Solvable potentials from below for an inverse-square-plus-quartic potential in two dimensions

(a) A particle in two dimensions has H = −∇² + V with V = 4r⁴ + 8/r² (ħ²/2m = 1). E₀ < E₁ < … are its levels with angular momentum ℓ = 1. Bound the first levels from below, each by its own solvable potential, and enclose the spacing E₁ − E₀.
(b) As in (a), with V = 4r⁴ + 12/r² and ℓ = 2.
(c) As in (a), with V = 4r⁴ + 16/r² and ℓ = 3.

Bounds are rounded outwards (lower ones down, upper ones up). Percentages and bounds on E₁ − E₀ come from the rounded numbers as printed.

(a) Writing ψ = re^(iθ)f(r) makes f a radial function in 4 dimensions, with ∇²f = f″ + 3f′/r and weight r³.

By the min–max principle, V ≥ V₀ + C everywhere puts each level at least C above the matching level of V₀. The best V₀ can differ for each n.

Level n = 0. The isotonic potential V₀ = 9r² + 8/r² has levels eₙ = 3(4n + 8). Since
  V − V₀ + 81/16 = 4r⁴ − 9r² + 81/16 = 4(r² − 9/8)² ≥ 0
min–max gives E₀ ≥ 24 − 81/16 = 303/16.

Level n = 1. The isotonic potential V₀ = 49r²/4 + 8/r² has levels eₙ = (7/2)(4n + 8). Since
  V − V₀ + 47/5 = 4r⁴ − 49r²/4 + 47/5 = 4(r² − 49/32)² + 27/1280 ≥ 0
min–max gives E₁ ≥ 42 − 47/5 = 163/5.

Level n = 2. The isotonic potential V₀ = 16r² + 8/r² has levels eₙ = 4(4n + 8). Since
  V − V₀ + 16 = 4r⁴ − 16r² + 16 = 4(r² − 2)² ≥ 0
min–max gives E₂ ≥ 64 − 16 = 48.

Upper bounds. The eigenvalues of H on any two-dimensional subspace, its Ritz values, lie above E₀ and E₁ in turn. Take φ = r³ e^(−9r²/4) and the orthogonal χ = (r² − 10/9)φ. Matrix elements are taken as (g, Hh) = ∫(g′h′ + Vgh). Averaging over the normalized φ², ⟨rⁿ⁺²⟩/⟨rⁿ⟩ = (n + 10)/9, so ⟨1/r²⟩ = 9/8, ⟨r²⟩ = 10/9, ⟨r⁴⟩ = 40/27, ⟨r⁶⟩ = 560/243 and ⟨r⁸⟩ = 8960/2187. Then
  (φ, Hφ) = ⟨4r⁴ + 81r²/4 − 27 + 17/r²⟩ = 160/27 + 45/2 − 27 + 153/8 = 4439/216
  (φ, Hχ) = ⟨4r⁶ + 569r⁴/36 − 117r²/2 + 53 − 170/(9r²)⟩ = 2240/243 + 5690/243 − 65 + 53 − 85/4 = −599/972
  (χ, Hχ) = ⟨4r⁸ + 409r⁶/36 − 6890r⁴/81 + 138r² − 760/9 + 1700/(81r²)⟩ = 35840/2187 + 57260/2187 − 275600/2187 + 460/3 − 760/9 + 425/18 = 39595/4374
  ‖χ‖² = ⟨r⁴ − 20r²/9 + 100/81⟩ = 40/27 − 200/81 + 100/81 = 20/81
The Ritz values solve (E − 4439/216)(E − 7919/216) = 358801/233280, so E₀ ≤ 6179/216 − √((145/18)² + 358801/233280) < 20.5 and E₁ ≤ 6179/216 + √((145/18)² + 358801/233280) < 36.8.

So 18.9 ≤ E₀ ≤ 20.5 and 32.6 ≤ E₁ ≤ 36.8, which gives 12.1 ≤ E₁ − E₀ ≤ 17.9. Numerically (not certified) the levels are 20.39, 36.56 and 54.46, so the lower bounds 18.9, 32.6 and 48.0 miss by 9.2%, 24% and 40% of the first spacing.

(b) Writing ψ = r²e^(2iθ)f(r) makes f a radial function in 6 dimensions, with ∇²f = f″ + 5f′/r and weight r⁵.

Level n = 0. The isotonic potential V₀ = 49r²/4 + 12/r² has levels eₙ = (7/2)(4n + 10). Since
  V − V₀ + 47/5 = 4r⁴ − 49r²/4 + 47/5 = 4(r² − 49/32)² + 27/1280 ≥ 0
min–max gives E₀ ≥ 35 − 47/5 = 128/5.

Level n = 1. The isotonic potential V₀ = 16r² + 12/r² has levels eₙ = 4(4n + 10). Since
  V − V₀ + 16 = 4r⁴ − 16r² + 16 = 4(r² − 2)² ≥ 0
min–max gives E₁ ≥ 56 − 16 = 40.

Level n = 2. With the same comparison to V₀ = 16r² + 12/r², min–max gives E₂ ≥ 72 − 16 = 56.

Upper bounds. Take φ = r³ e^(−9r²/4) and the orthogonal χ = (r² − 4/3)φ. Averaging over the normalized φ², ⟨rⁿ⁺²⟩/⟨rⁿ⟩ = (n + 12)/9, so ⟨1/r²⟩ = 9/10, ⟨r²⟩ = 4/3, ⟨r⁴⟩ = 56/27, ⟨r⁶⟩ = 896/243 and ⟨r⁸⟩ = 1792/243. Then
  (φ, Hφ) = ⟨4r⁴ + 81r²/4 − 27 + 21/r²⟩ = 224/27 + 27 − 27 + 189/10 = 7343/270
  (φ, Hχ) = ⟨4r⁶ + 179r⁴/12 − 63r² + 63 − 28/r²⟩ = 3584/243 + 2506/81 − 84 + 63 − 126/5 = −623/1215
  (χ, Hχ) = ⟨4r⁸ + 115r⁶/12 − 827r⁴/9 + 169r² − 120 + 112/(3r²)⟩ = 7168/243 + 25760/729 − 46312/243 + 676/3 − 120 + 168/5 = 48052/3645
  ‖χ‖² = ⟨r⁴ − 8r²/3 + 16/9⟩ = 56/27 − 32/9 + 16/9 = 8/27
The Ritz values solve (E − 7343/270)(E − 12013/270) = 388129/437400, so E₀ ≤ 1613/45 − √((467/54)² + 388129/437400) < 27.2 and E₁ ≤ 1613/45 + √((467/54)² + 388129/437400) < 44.6.

So 25.6 ≤ E₀ ≤ 27.2 and 40.0 ≤ E₁ ≤ 44.6, which gives 12.8 ≤ E₁ − E₀ ≤ 19.0. Numerically (not certified) the levels are 27.11, 44.39 and 63.19, so the lower bounds 25.6, 40.0 and 56.0 miss by 8.7%, 25% and 42% of the first spacing.

(c) Writing ψ = r³e^(3iθ)f(r) makes f a radial function in 8 dimensions, with ∇²f = f″ + 7f′/r and weight r⁷.

Level n = 0. The isotonic potential V₀ = 49r²/4 + 16/r² has levels eₙ = (7/2)(4n + 12). Since
  V − V₀ + 47/5 = 4r⁴ − 49r²/4 + 47/5 = 4(r² − 49/32)² + 27/1280 ≥ 0
min–max gives E₀ ≥ 42 − 47/5 = 163/5.

Level n = 1. The isotonic potential V₀ = 16r² + 16/r² has levels eₙ = 4(4n + 12). Since
  V − V₀ + 16 = 4r⁴ − 16r² + 16 = 4(r² − 2)² ≥ 0
min–max gives E₁ ≥ 64 − 16 = 48.

Level n = 2. With the same comparison to V₀ = 16r² + 16/r², min–max gives E₂ ≥ 80 − 16 = 64.

Upper bounds. Take φ = r^(7/2) e^(−5r²/2) and the orthogonal χ = (r² − 3/2)φ. Averaging over the normalized φ², ⟨rⁿ⁺²⟩/⟨rⁿ⟩ = (n + 15)/10, so ⟨1/r²⟩ = 10/13, ⟨r²⟩ = 3/2, ⟨r⁴⟩ = 51/20, ⟨r⁶⟩ = 969/200 and ⟨r⁸⟩ = 20349/2000. Then
  (φ, Hφ) = ⟨4r⁴ + 25r² − 35 + 113/(4r²)⟩ = 51/5 + 75/2 − 35 + 565/26 = 2238/65
  (φ, Hχ) = ⟨4r⁶ + 19r⁴ − 165r²/2 + 351/4 − 339/(8r²)⟩ = 969/50 + 969/20 − 495/4 + 351/4 − 1695/52 = −249/325
  (χ, Hχ) = ⟨4r⁸ + 13r⁶ − 121r⁴ + 475r²/2 − 369/2 + 1017/(16r²)⟩ = 20349/500 + 12597/200 − 6171/20 + 1425/4 − 369/2 + 5085/104 = 25638/1625
  ‖χ‖² = ⟨r⁴ − 3r² + 9/4⟩ = 51/20 − 9/2 + 9/4 = 3/10
The Ritz values solve (E − 2238/65)(E − 17092/325) = 41334/21125, so E₀ ≤ 14141/325 − √((227/25)² + 41334/21125) < 34.4 and E₁ ≤ 14141/325 + √((227/25)² + 41334/21125) < 52.7.

So 32.6 ≤ E₀ ≤ 34.4 and 48.0 ≤ E₁ ≤ 52.7, which gives 13.6 ≤ E₁ − E₀ ≤ 20.1. Numerically (not certified) the levels are 34.27, 52.54 and 72.16, so the lower bounds 32.6, 48.0 and 64.0 miss by 9.1%, 25% and 45% of the first spacing.